Pair creation of bosons on a graph of five sites and seven bonds

The a are boson annihilation operators. Enclose the lowest eigenvalue E₀ of
  (a) H = 14a₁†a₁ + 12a₂†a₂ + 13a₃†a₃ + 13a₄†a₄ + 14a₅†a₅ + (2a₁a₂ + 4a₁a₃ + 4a₁a₄ + 2a₂a₅ + 2a₃a₄ + 4a₃a₅ + 4a₄a₅ + h.c.)
  (b) H = 10a₁†a₁ + 5a₂†a₂ + 7a₃†a₃ + 7a₄†a₄ + 10a₅†a₅ − (2a₁a₂ − a₁a₃ − a₁a₄ + 2a₂a₅ + 2a₃a₄ − a₃a₅ − a₄a₅ + h.c.)
  (c) H = 8a₁†a₁ + 6a₂†a₂ + 8a₃†a₃ + 6a₄†a₄ + 6a₅†a₅ − (2a₁a₂ − 2a₁a₃ − a₁a₄ + 2a₂a₅ − a₃a₄ + 2a₃a₅ − a₄a₅ + h.c.)

Bounds are rounded outwards (lower ones down, upper ones up). Percentages come from the rounded numbers as printed.

(a) Write |A|² for A†A, and share each pair term between the squares of its two sites:
  |12a₁ + a₂† + 2a₃† + 2a₄†|² = 9 + 144a₁†a₁ + a₂†a₂ + 4a₃†a₃ + 4a₄†a₄ + (12a₁a₂ + 24a₁a₃ + 24a₁a₄ + 2a₃†a₂ + 2a₄†a₂ + 4a₄†a₃ + h.c.)
  |a₁† + 10a₂ + a₅†|² = 2 + a₁†a₁ + 100a₂†a₂ + a₅†a₅ + (10a₁a₂ + a₅†a₁ + 10a₂a₅ + h.c.)
  |2a₁† + 11a₃ + a₄† + 2a₅†|² = 9 + 4a₁†a₁ + 121a₃†a₃ + a₄†a₄ + 4a₅†a₅ + (22a₁a₃ + 2a₄†a₁ + 4a₅†a₁ + 11a₃a₄ + 22a₃a₅ + 2a₅†a₄ + h.c.)
  |2a₁† + a₃† + 11a₄ + 2a₅†|² = 9 + 4a₁†a₁ + a₃†a₃ + 121a₄†a₄ + 4a₅†a₅ + (2a₃†a₁ + 22a₁a₄ + 4a₅†a₁ + 11a₃a₄ + 2a₅†a₃ + 22a₄a₅ + h.c.)
  |a₂† + 2a₃† + 2a₄† + 12a₅|² = 9 + a₂†a₂ + 4a₃†a₃ + 4a₄†a₄ + 144a₅†a₅ + (2a₃†a₂ + 2a₄†a₂ + 12a₂a₅ + 4a₄†a₃ + 24a₃a₅ + 24a₄a₅ + h.c.)
Subtracting these from H with weights 1/12, 1/10, 1/11, 1/11, 1/12 leaves R, where
  330R = −1101 + 387a₁†a₁ + 605a₂†a₂ + 410a₃†a₃ + 410a₄†a₄ + 387a₅†a₅ − (60a₃†a₁ + 60a₄†a₁ + 273a₅†a₁ + 110a₃†a₂ + 110a₄†a₂ + 220a₄†a₃ + 60a₅†a₃ + 60a₅†a₄ + h.c.).
The quadratic part of 330R is 5|11a₂ − 2a₃ − 2a₄|² + (30/13)|−2a₁ + 13a₃ − 8a₄ − 2a₅|² + (126/13)|−2a₁ + 5a₄ − 2a₅|² + (3/113)|113a₁ − 107a₅|² + (3960/113)|a₅|², so E₀ ≥ −367/110 ≥ −3.3364.

For an upper bound, take (15 − a₁†a₂† − 2a₁†a₃† − 2a₁†a₄† − a₂†a₅† − a₃†a₄† − 2a₃†a₅† − 2a₄†a₅†)|0⟩. With amplitudes v₀ and vᵢⱼ, pair couplings g and frequencies ω, the energy is 2v₀Σ gᵢⱼvᵢⱼ + Σ (ωᵢ + ωⱼ)vᵢⱼ² over the squared norm. So ⟨H⟩ = [30·(−38) + 26 + 27·4 + 27·4 + 26 + 26 + 27·4 + 27·4]/244 = −315/122 ≤ −2.5819.

Hence −3.3364 ≤ E₀ ≤ −2.5819, a gap of 29% of the trial energy's depth below the vacuum (at 0). Numerically (uncertified) E₀ ≈ −3.2214, so the upper bound has 85% of the slack.

(b) Take
  |18a₁ − 3a₂† + a₃† + a₄†|² = 11 + 324a₁†a₁ + 9a₂†a₂ + a₃†a₃ + a₄†a₄ − (54a₁a₂ − 18a₁a₃ − 18a₁a₄ + 3a₃†a₂ + 3a₄†a₂ − a₄†a₃ + h.c.)
  |−a₁† + 8a₂ − a₅†|² = 2 + a₁†a₁ + 64a₂†a₂ + a₅†a₅ − (8a₁a₂ − a₅†a₁ + 8a₂a₅ + h.c.)
  |a₁† + 12a₃ − 2a₄† + a₅†|² = 6 + a₁†a₁ + 144a₃†a₃ + 4a₄†a₄ + a₅†a₅ + (12a₁a₃ − 2a₄†a₁ + a₅†a₁ − 24a₃a₄ + 12a₃a₅ − 2a₅†a₄ + h.c.)
  |a₁† − 2a₃† + 12a₄ + a₅†|² = 6 + a₁†a₁ + 4a₃†a₃ + 144a₄†a₄ + a₅†a₅ − (2a₃†a₁ − 12a₁a₄ − a₅†a₁ + 24a₃a₄ + 2a₅†a₃ − 12a₄a₅ + h.c.)
  |−3a₂† + a₃† + a₄† + 18a₅|² = 11 + 9a₂†a₂ + a₃†a₃ + a₄†a₄ + 324a₅†a₅ − (3a₃†a₂ + 3a₄†a₂ + 54a₂a₅ − a₄†a₃ − 18a₃a₅ − 18a₄a₅ + h.c.)
Subtracting these from H with weights 1/36, 1/16, 1/24, 1/24, 1/36 leaves R, where
  144R = −178 + 123a₁†a₁ + 72a₂†a₂ + 112a₃†a₃ + 112a₄†a₄ + 123a₅†a₅ + (12a₃†a₁ + 12a₄†a₁ − 21a₅†a₁ + 24a₃†a₂ + 24a₄†a₂ − 8a₄†a₃ + 12a₅†a₃ + 12a₅†a₄ + h.c.).
Its quadratic part is diagonally dominant, hence nonnegative, so E₀ ≥ −89/72 ≥ −1.2362.

For an upper bound, take (16 + 2a₁†a₂† − a₁†a₃† − a₁†a₄† + 2a₂†a₅† + 2a₃†a₄† − a₃†a₅† − a₄†a₅†)|0⟩. So ⟨H⟩ = [32·(−16) + 15·4 + 17 + 17 + 15·4 + 14·4 + 17 + 17]/272 = −67/68 ≤ −0.9852.

Hence −1.2362 ≤ E₀ ≤ −0.9852, a gap of 25% of the trial energy's depth below the vacuum (at 0). Numerically E₀ ≈ −1.1141, so the upper bound has 51% of the slack.

(c) Take
  |14a₁ − 2a₂† + 2a₃† + a₄†|² = 9 + 196a₁†a₁ + 4a₂†a₂ + 4a₃†a₃ + a₄†a₄ − (28a₁a₂ − 28a₁a₃ − 14a₁a₄ + 4a₃†a₂ + 2a₄†a₂ − 2a₄†a₃ + h.c.)
  |−a₁† + 5a₂ − a₅†|² = 2 + a₁†a₁ + 25a₂†a₂ + a₅†a₅ − (5a₁a₂ − a₅†a₁ + 5a₂a₅ + h.c.)
  |2a₁† + 14a₃ + a₄† − 2a₅†|² = 9 + 4a₁†a₁ + 196a₃†a₃ + a₄†a₄ + 4a₅†a₅ + (28a₁a₃ + 2a₄†a₁ − 4a₅†a₁ + 14a₃a₄ − 28a₃a₅ − 2a₅†a₄ + h.c.)
  |a₁† + a₃† + 10a₄ + a₅†|² = 3 + a₁†a₁ + a₃†a₃ + 100a₄†a₄ + a₅†a₅ + (a₃†a₁ + 10a₁a₄ + a₅†a₁ + 10a₃a₄ + a₅†a₃ + 10a₄a₅ + h.c.)
  |−2a₂† − 2a₃† + a₄† + 10a₅|² = 9 + 4a₂†a₂ + 4a₃†a₃ + a₄†a₄ + 100a₅†a₅ + (4a₃†a₂ − 2a₄†a₂ − 20a₂a₅ − 2a₄†a₃ − 20a₃a₅ + 10a₄a₅ + h.c.)
Subtracting these from H with weights 1/28, 1/5, 1/28, 1/20, 1/20 leaves R, where
  140R = −230 + 85a₁†a₁ + 92a₂†a₂ + 85a₃†a₃ + 123a₄†a₄ + 85a₅†a₅ − (7a₃†a₁ + 10a₄†a₁ + 15a₅†a₁ + 8a₃†a₂ − 24a₄†a₂ − 4a₄†a₃ + 7a₅†a₃ − 10a₅†a₄ + h.c.).
Its quadratic part is diagonally dominant, hence nonnegative, so E₀ ≥ −23/14 ≥ −1.6429.

For an upper bound, take (15 + 2a₁†a₂† − 2a₁†a₃† − a₁†a₄† + 2a₂†a₅† − a₃†a₄† + 2a₃†a₅† − a₄†a₅†)|0⟩. So ⟨H⟩ = [30·(−19) + 14·4 + 16·4 + 14 + 12·4 + 14 + 14·4 + 12]/244 = −153/122 ≤ −1.2540.

Hence −1.6429 ≤ E₀ ≤ −1.2540, a gap of 31% of the trial energy's depth below the vacuum (at 0). Numerically E₀ ≈ −1.4648, so the upper bound has 54% of the slack.